A one-dimensional mixture of four Bose gases with contact repulsion

Spinless particles fill an infinite line, with ħ = 1, total density 1 and pair potentials λc δ(x − x′). We bound the ground-state energy per particle, E, at λ = 0.02, 0.2, 0.5 and 5.

Species | Density | Mass | c with A | c with B | c with C | c with D
A (boson) | 0.2 | 1 | 3 | 1 | 1 | 0
B (boson) | 0.1 | 1 | 1 | 4 | 4 | 2
C (boson) | 0.6 | 1 | 1 | 4 | 5 | 1
D (boson) | 0.1 | 1 | 0 | 2 | 1 | 6

Bounds on E and e(γ) are rounded outwards (lower ones down, upper ones up). Gaps come from the printed numbers.

A Lieb–Liniger gas of density n, inverse mass μ and coupling g has the energy density μn³e(γ)/2, with γ = g/(μn). Here e rises from γ at weak coupling to π²/3, and is enclosed from its integral equation, at the unrounded γ. The lowest state of any symmetry is bosonic, so this is a lower bound for any set of species that share μ and g. Split H into such pieces, where the μ's of those that hold a species add to at most its 1/mass, and the g's of those that hold a pair to at most its λc. The pieces' energies add to a lower bound.

λ | Piece | n | μ | g | γ | e(γ) ≥ | Energy
0.02 | ABC | 0.9 | 0.24 | 0.02 | 0.0926 | 0.08119 | 0.007103
0.02 | BCD | 0.8 | 0.22 | 0.02 | 0.114 | 0.09821 | 0.005531
0.02 | BC | 0.7 | 0.38 | 0.04 | 0.150 | 0.1270 | 0.008277
0.02 | A | 0.2 | 0.76 | 0.04 | 0.263 | 0.2103 | 0.000639
0.02 | C | 0.6 | 0.16 | 0.02 | 0.208 | 0.1707 | 0.002950
0.02 | D | 0.1 | 0.78 | 0.1 | 1.28 | 0.7699 | 0.000300
So E ≥ 0.02480. Unused coupling: BD 0.02.
0.2 | ABC | 0.9 | 0.25 | 0.2 | 0.889 | 0.5835 | 0.05317
0.2 | BCD | 0.8 | 0.23 | 0.2 | 1.09 | 0.6809 | 0.04009
0.2 | BC | 0.7 | 0.37 | 0.4 | 1.54 | 0.8802 | 0.05585
0.2 | A | 0.2 | 0.75 | 0.4 | 2.67 | 1.260 | 0.00378
0.2 | C | 0.6 | 0.15 | 0.2 | 2.22 | 1.124 | 0.01821
0.2 | D | 0.1 | 0.77 | 1 | 13.0 | 2.485 | 0.00096
So E ≥ 0.1720. Unused coupling: BD 0.2.
0.5 | ABC | 0.9 | 0.27 | 0.5 | 2.06 | 1.070 | 0.1053
0.5 | BCD | 0.8 | 0.23 | 0.5 | 2.72 | 1.275 | 0.0751
0.5 | BC | 0.7 | 0.36 | 1 | 3.97 | 1.577 | 0.0974
0.5 | A | 0.2 | 0.73 | 1 | 6.85 | 2.025 | 0.0059
0.5 | C | 0.6 | 0.14 | 0.5 | 5.95 | 1.912 | 0.0289
0.5 | D | 0.1 | 0.77 | 2.5 | 32.5 | 2.920 | 0.0011
So E ≥ 0.313. Unused coupling: BD 0.5.
5 | ABC | 0.9 | 0.61 | 5 | 9.11 | 2.243 | 0.4987
5 | BCD | 0.8 | 0.34 | 5 | 18.4 | 2.682 | 0.2334
5 | BC | 0.7 | 0.0499 | 10 | 286 | 3.244 | 0.0278
5 | A | 0.2 | 0.39 | 10 | 128 | 3.189 | 0.0050
5 | C | 0.6 | 0.0001 | 5 | 83300 | 3.288 | 0.00004
5 | D | 0.1 | 0.66 | 25 | 379 | 3.255 | 0.0011
So E ≥ 0.766. Unused coupling: BD 5.

From above, a group of species shares one Lieb–Liniger wavefunction, with μ averaged over its particles and g over its pairs. Groups that overlap are independent, and add the mean field λc n n′ for each two of their species. Separate domains divide the line; n is then the density inside one, and its energy is weighted by its share.

λ | Group | Domain (share) | n | μ | g | γ | e(γ) ≤ | Energy
0.02 | A | 1 (1) | 0.2 | 1 | 0.06 | 0.300 | 0.23608 | 0.000944
0.02 | BC | 1 (1) | 0.7 | 1 | 116/1225 | 0.135 | 0.11535 | 0.019783
0.02 | D | 1 (1) | 0.1 | 1 | 0.12 | 1.20 | 0.73339 | 0.000367
Mean field adds 0.004400, so E ≤ 0.02550.
0.2 | A | 1 (1) | 0.2 | 1 | 0.6 | 3.00 | 1.353 | 0.00541
0.2 | BC | 1 (1) | 0.7 | 1 | 232/245 | 1.35 | 0.8008 | 0.13734
0.2 | D | 1 (1) | 0.1 | 1 | 1.2 | 12.0 | 2.435 | 0.00122
Mean field adds 0.04400, so E ≤ 0.1880.
0.5 | A | 1 (0.88) | 5/22 | 1 | 1.5 | 6.60 | 1.996 | 0.0103
0.5 | C | 1 (0.88) | 15/22 | 1 | 2.5 | 3.67 | 1.514 | 0.2111
0.5 | D | 1 (0.88) | 5/44 | 1 | 3 | 26.4 | 2.846 | 0.0018
0.5 | B | 2 (0.12) | 5/6 | 1 | 2 | 2.40 | 1.182 | 0.0410
Mean field adds 0.1023, so E ≤ 0.367.
5 | A | 1 (0.22) | 10/11 | 1 | 15 | 16.5 | 2.626 | 0.2170
5 | D | 1 (0.22) | 5/11 | 1 | 30 | 66.0 | 3.100 | 0.0320
5 | BC | 2 (0.78) | 35/39 | 1 | 1160/49 | 26.4 | 2.846 | 0.8023
So E ≤ 1.052.

Method | λ = 0.02 | λ = 0.2 | λ = 0.5 | λ = 5
E ≥, pieces of one species (0.03 s per λ) | 0.01665 | 0.1079 | 0.185 | 0.339
E ≥, pieces of up to two species (0.1 s) | 0.02351 | 0.1609 | 0.288 | 0.600
E ≥, pieces of up to three species (0.1 s) | 0.02480 | 0.1720 | 0.313 | 0.766
E ≥, pieces of up to four species (0.1 s) | 0.02480 | 0.1720 | 0.313 | 0.766
E ≤, all independent | 0.02586 | 0.2000 | 0.416 | 2.640
E ≤, one group | 0.02649 | 0.2094 | 0.426 | 1.281
E ≤, all apart | 0.03987 | 0.2950 | 0.566 | 1.385
E ≤, best grouping | 0.02550 | 0.1880 | 0.367 | 1.052
best gap/upper bound | 2.7% | 8.5% | 15% | 27%